Band minimum with Rashba spin–orbit coupling and a Zeeman term, in a rectangular lattice with plane group pg

A spin-½ particle in the infinite plane has H = p² + 1.5 p₁σy − 1.5 p₂σx + σz + V, where p₁ and p₂ are the components of −i∇ along ∇x and across it (on the side of ∇y), and

V = 0.4 C₁ − 0.5 C₂ + 0.3 C₃
C₁ = cos x
C₂ = sin x cos y
C₃ = sin 2x sin y

The coordinates are the phases bᵢ·r of the cell's reciprocal basis, so ∇² = ∂x² + 2∂y², with energies in units of ħ²b₁²/2m. Reciprocal vectors G = (h, j) have integer entries, and |G|² = h² + 2j². Bound its least energy E₁ over all Bloch vectors. Γ is the point k = 0.

Bounds are rounded outwards (lower ones down, upper ones up), and squared distances are rounded up. Percentages come from the printed numbers.

Term by term V ≥ −(0.4×1 + 0.5×1 + 0.3×1) = −1.2, and subdividing the cell proves V ≥ v = −0.747. First bound E₀, the least energy of p² + V, whose eigenfunction is positive and so fully symmetric.

function | t = p² | mean square
f₁ = 1 | 0 | 1
f₂ = cos x | 1 | 1/2
f₃ = sin x sin y | 3 | 1/4
f₄ = sin x cos y | 3 | 1/4
f₅ = cos 2x | 4 | 1/2
f₆ = sin 2x sin y | 6 | 1/4
f₇ = sin 2x cos y | 6 | 1/4
f₈ = sin 3x sin y | 11 | 1/4

C₁f₁ = f₂
C₂f₁ = f₄
C₃f₁ = f₆
Vf₁ = 0.4 f₂ − 0.5 f₄ + 0.3 f₆
C₁f₂ = (1/2) f₁ + (1/2) f₅
C₂f₂ = (1/2) f₇
C₃f₂ = (1/2) f₃ + (1/2) f₈
Vf₂ = 0.2 f₁ + 0.15 f₃ + 0.2 f₅ − 0.25 f₇ + 0.15 f₈

Orthogonal to f₁ and f₂, p² + V ≥ t + v ≥ 3 − 0.747 = 2.253. So E = −0.105 is a lower bound if the Schur complement of p² + V − E on f₁ and f₂ is nonnegative. Each other function lowers that by at most the product of its couplings over t + v − E, which leaves [[a, b], [b, c]], with
a = 0.105 − 0.0625/2.358 − 0.0225/5.358 ≥ 0.0742
c = 0.5525 − 0.005625/2.358 − 0.02/3.358 − 0.015625/5.358 − 0.005625/10.358 ≥ 0.5406
b = 0.2
As a > 0 and ac ≥ b², E₀ ≥ −0.105. From above, f₁ + u f₂ has energy (0.4 u + 0.5 u²)/(1 + 0.5 u²), and u = −0.37 gives E₀ ≤ −0.074. More functions give −0.099 ≤ E₀ ≤ −0.098.

Without V the least energy is min [p² − √(2.25 p² + 1)] = −145/144, so E₁ ≥ −1.76. Multiplying the minimizing spinor plane wave by that eigenfunction gives E₁ ≤ E₀ − 145/144 ≤ −1.10. Completing squares, H = (p₁ + 0.75σy)² + (p₂ − 0.75σx)² − 1.125 + 1σz + V. A gauge field, even a matrix one, can't bring the kinetic energy below that of the spinor's modulus, so this diamagnetic inequality gives E₁ ≥ E₀ − 1.125 − 1 ≥ −2.23. Or give a share s of p² to the spin terms and the rest to V, and add the two parts' least energies. These rows include the best of s = 0.1, 0.2, …, 0.9:

s | spin part ≥ | lattice part ≥ | E₁ ≥
0.6 | −1.21 | −0.20 | −1.41
0.8 | −1.06 | −0.29 | −1.35

V's symmetries, with the spin turned to match and time reversed for each reflection, leave 1/2 of the zone, a quadrilateral with corners X = (1/2, 0), X′ = (−1/2, 0), S = (1/2, 1/2) and S′ = (−1/2, 1/2). Keep 86 spinor waves, and use H ≥ p² − 1.5 |p| − 1.747 on the rest, with |p| ≥ |G| − max |k|, in a Schur complement at energy 0.8, to get a lower matrix. Cut the domain into cells, and let μ be the lower matrix's least eigenvalue at k, which is at most the lowest band there. For any point c, μ − |k − c|² is concave in k, so its least value at the corners bounds the whole cell. With rounded entries, eight triangles give E₁ ≥ −1.33:

corners | μ there | c | squared distance to c | least difference
(0, 0), X′, (0, 1/4) | −1.22, −1.24, −1.21 | (−0.27, 0.12) | 0.11, 0.09, 0.11 | −1.33
(0, 1/4), X′, (−1/2, 1/4) | −1.21, −1.24, −1.23 | (−0.27, 0.12) | 0.11, 0.09, 0.09 | −1.33
(0, 1/4), (−1/2, 1/4), S′ | −1.21, −1.23, −1.15 | (−0.27, 0.29) | 0.08, 0.06, 0.15 | −1.30
(0, 1/4), (0, 1/2), S′ | −1.21, −1.15, −1.15 | (−0.21, 0.36) | 0.07, 0.09, 0.13 | −1.28
(0, 1/4), S, (0, 1/2) | −1.21, −1.15, −1.15 | (0.21, 0.36) | 0.07, 0.13, 0.09 | −1.28
X, (0, 0), (0, 1/4) | −1.24, −1.22, −1.21 | (0.27, 0.12) | 0.09, 0.11, 0.11 | −1.33
X, (1/2, 1/4), (0, 1/4) | −1.24, −1.23, −1.21 | (0.27, 0.12) | 0.09, 0.09, 0.11 | −1.33
(1/2, 1/4), S, (0, 1/4) | −1.23, −1.15, −1.21 | (0.27, 0.29) | 0.06, 0.15, 0.08 | −1.30

Ritz's value at X gives E₁ ≤ −1.23477. The slack is the distance to the best upper bound, as a share of E₀ − E₁ ≈ 1.14. Now bisect the worst cell repeatedly, each half keeping its parent's bound if that is better. Here the corner values and distances aren't rounded.

method | E₁ ≥ | slack | time
diamagnetic | −2.23 | 87% | –
sharing, s = 0.8 | −1.35 | 10% | –
two triangles | −1.57 | 29% | 12 ms
eight triangles | −1.315 | 7.0% | 69 ms
30 triangles | −1.247 | 1.1% | 0.3 s
120 triangles | −1.23489 | 0.011% | 1.5 s

So −1.23489 ≤ E₁ ≤ −1.23477. At Γ the band is at least −1.211, so the minimum isn't there. The spin terms gain between 1.12 and 1.13 times what they do without V. At other couplings:

spin–orbit terms times | E₀ − E₁ | without V | a near-best k
0.5 | [1.01, 1.02] | 1.00 | (0, 0)
1 | [1.13, 1.14] | 1.01 | (0.50, 0)
1.5 | [1.65, 1.66] | 1.46 | (−0.44, 0.34)